Ground-state bootstrap of a circuit of four Josephson junctions on three islands

Superconducting islands 1, 2 and 3 and the ground, 0, are joined by the junctions 1–2, 2–0 (area 0.5), 2–3 and 3–0. A junction of the default area, 1, has capacitance C and Josephson energy 4, in units of e²/2C. A further capacitance 0.5C joins each of 1–0, 2–0 and 3–0. H = 4nᵀc⁻¹n + V, where c is the capacitance matrix in units of C, nⱼ = −i ∂/∂φⱼ counts Cooper pairs, with no cut-off, and
  V = −2 cos φ₂ − 4 cos φ₃ − 4 cos(φ₁ − φ₂) − 4 cos(φ₂ − φ₃).
Bound the ground energy E₀ on both sides.

Bounds, including derived ones, are rounded outwards (lower ones down, upper ones up). Gaps and growth factors come from the printed numbers.

Here c = [1.5, −1, 0; −1, 3, −1; 0, −1, 2.5], so the charging energy is (104n₁² + 80n₁n₂ + 32n₁n₃ + 60n₂² + 48n₂n₃ + 56n₃²)/29. The ground state is invariant under (φ₁, φ₂, φ₃) → (−φ₁, −φ₂, −φ₃). For an angle θ, write i[H, θ] = 2κm with [θ, m] = i, and V′ = i[m, V]. The stationarity of m sin tθ is the recursion 2κt⟨m cos tθ m⟩ = ⟨V′ sin tθ⟩ − ½κt³⟨cos tθ⟩. For instance, at t = 1:
  θ = φ₁ − φ₂: κ = 84/29, m = (16n₁ − 5n₂ − 2n₃)/21, V′ = (−10 sin φ₂ − 8 sin φ₃ + 84 sin(φ₁ − φ₂) − 12 sin(φ₂ − φ₃))/21
    ⟨m cos θ m⟩ = (1218 + 145⟨cos φ₁⟩ + 174⟨cos(φ₁ − φ₃)⟩ − 882⟨cos(φ₁ − φ₂)⟩ + 116⟨cos(φ₁ − φ₂ + φ₃)⟩ − 116⟨cos(φ₁ − φ₂ − φ₃)⟩ − 145⟨cos(φ₁ − 2φ₂)⟩ − 1218⟨cos(2φ₁ − 2φ₂)⟩ − 174⟨cos(φ₁ − 2φ₂ + φ₃)⟩)/3528
  θ = φ₂: κ = 60/29, m = (10n₁ + 15n₂ + 6n₃)/15, V′ = (30 sin φ₂ + 24 sin φ₃ − 20 sin(φ₁ − φ₂) + 36 sin(φ₂ − φ₃))/15
    ⟨m cos θ m⟩ = (435 + 290⟨cos φ₁⟩ − 450⟨cos φ₂⟩ + 522⟨cos φ₃⟩ − 435⟨cos 2φ₂⟩ − 348⟨cos(φ₂ + φ₃)⟩ + 348⟨cos(φ₂ − φ₃)⟩ − 290⟨cos(φ₁ − 2φ₂)⟩ − 522⟨cos(2φ₂ − φ₃)⟩)/1800

For a real periodic F, H is the local energy ε = (H exp F)/exp F plus a positive form in the operators ∂ⱼ − ∂ⱼF. Take
  F = 0.4 cos φ₂ + 0.8 cos φ₃ + 0.6 cos(φ₁ − φ₂) + 0.7 cos(φ₂ − φ₃)
  ∂₁F = −0.6 sin(φ₁ − φ₂)
  ∂₂F = −0.4 sin φ₂ + 0.6 sin(φ₁ − φ₂) − 0.7 sin(φ₂ − φ₃)
  ∂₃F = −0.8 sin φ₃ + 0.7 sin(φ₂ − φ₃)
  ε = (−2725 − 240 cos φ₁ − 2596 cos φ₂ − 4064 cos φ₃ − 252 cos(φ₁ − φ₃) − 3280 cos(φ₁ − φ₂) + 240 cos 2φ₂ + 384 cos(φ₂ + φ₃) − 3804 cos(φ₂ − φ₃) + 896 cos 2φ₃ − 192 cos(φ₁ − φ₂ + φ₃) + 192 cos(φ₁ − φ₂ − φ₃) + 240 cos(φ₁ − 2φ₂) + 504 cos(2φ₂ − φ₃) + 896 cos(φ₂ − 2φ₃) + 756 cos(2φ₁ − 2φ₂) + 252 cos(φ₁ − 2φ₂ + φ₃) + 833 cos(2φ₂ − 2φ₃))/1450
A sum of squares proves ε ≥ −8.8, so E₀ ≥ −8.8.

At level L, an operator O combines products of up to L of V's exponentials, and of up to L − 1 with one nⱼ. Every state has ⟨O†O⟩ ≥ 0, and the ground state is stationary and has ⟨O†[H, O]⟩ ≥ 0 too. The least and greatest ⟨H⟩ that they allow bound E₀, by exactly checked semidefinite duals. The gap is from the lower bound to the best trial energy, relative to the zero-point energy, E₀ − min V ≈ 6.44.

L | operators | lower, from ⟨O†O⟩ alone | lower | upper | gap | seconds
1 | 12 | −8.25 | −8.10 | none | 0.085 | 0.1
2 | 62 | −7.616 | −7.568 | −5.87 | 0.0020 | 6

Trial states give E₀ ≤ −6.27 (a product state) and E₀ ≤ −7.555 (all |nⱼ| ≤ 9). With constraints left out at level 2:

restriction | lower | distance from the best trial energy grows by
no exponential multiplies an nⱼ | −7.70 | ×11
⟨O†[H, O]⟩ ≥ 0 only at level 1, stationarity kept | −7.614 | ×4.5
no product of two exponentials | −7.642 | ×6.7
no new operator uses φ₁ − φ₂ | −7.77 | ×17
no new operator uses φ₂ − φ₃ | −7.579 | ×1.8

The constraints bound other means too. The last two columns are uncertified.

mean of | certified at level 2, with ⟨H⟩ ≤ the trial energy | an optimum of ⟨O†O⟩ ≥ 0 at level 1 | product state
cos(φ₁ − φ₂) | [0.674, 0.707] | 0.71 | 0.48
cos φ₂ | [0.7443, 0.7527] | 0.75 | 0.81
cos(φ₂ − φ₃) | [0.7612, 0.7685] | 0.77 | 0.67
cos φ₃ | [0.7833, 0.7895] | 0.79 | 0.82
n₁² | [0.312, 0.360] | 0.25 | 0.21
n₁n₂ | [−0.304, −0.264] | −0.21 | 0 within 10⁻⁴
n₃² | [0.683, 0.700] | 0.57 | 0.62

O = −sin φ₂ − 0.8 sin φ₃ − 0.7 sin(φ₁ − φ₂) − 0.4 sin(φ₂ − φ₃) has zero mean, ⟨O[H, O]⟩ ≤ 3.566 and ⟨O²⟩ ≥ 0.968, so E₁ − E₀ ≤ 3.684 (diagonalization gives 3.203). With a flux phase of π on junction 2–3 instead, level 2 and a trial state put E₀ in [−5.052, −5.041], higher by at least 2.50. Second-order perturbation theory gives −11.28, which is provably too low. The harmonic approximation min V + ½Σω, with min V ≈ −14 and ω ≈ 3.63, 4.94, 5.30, gives −7.065, which is provably too high.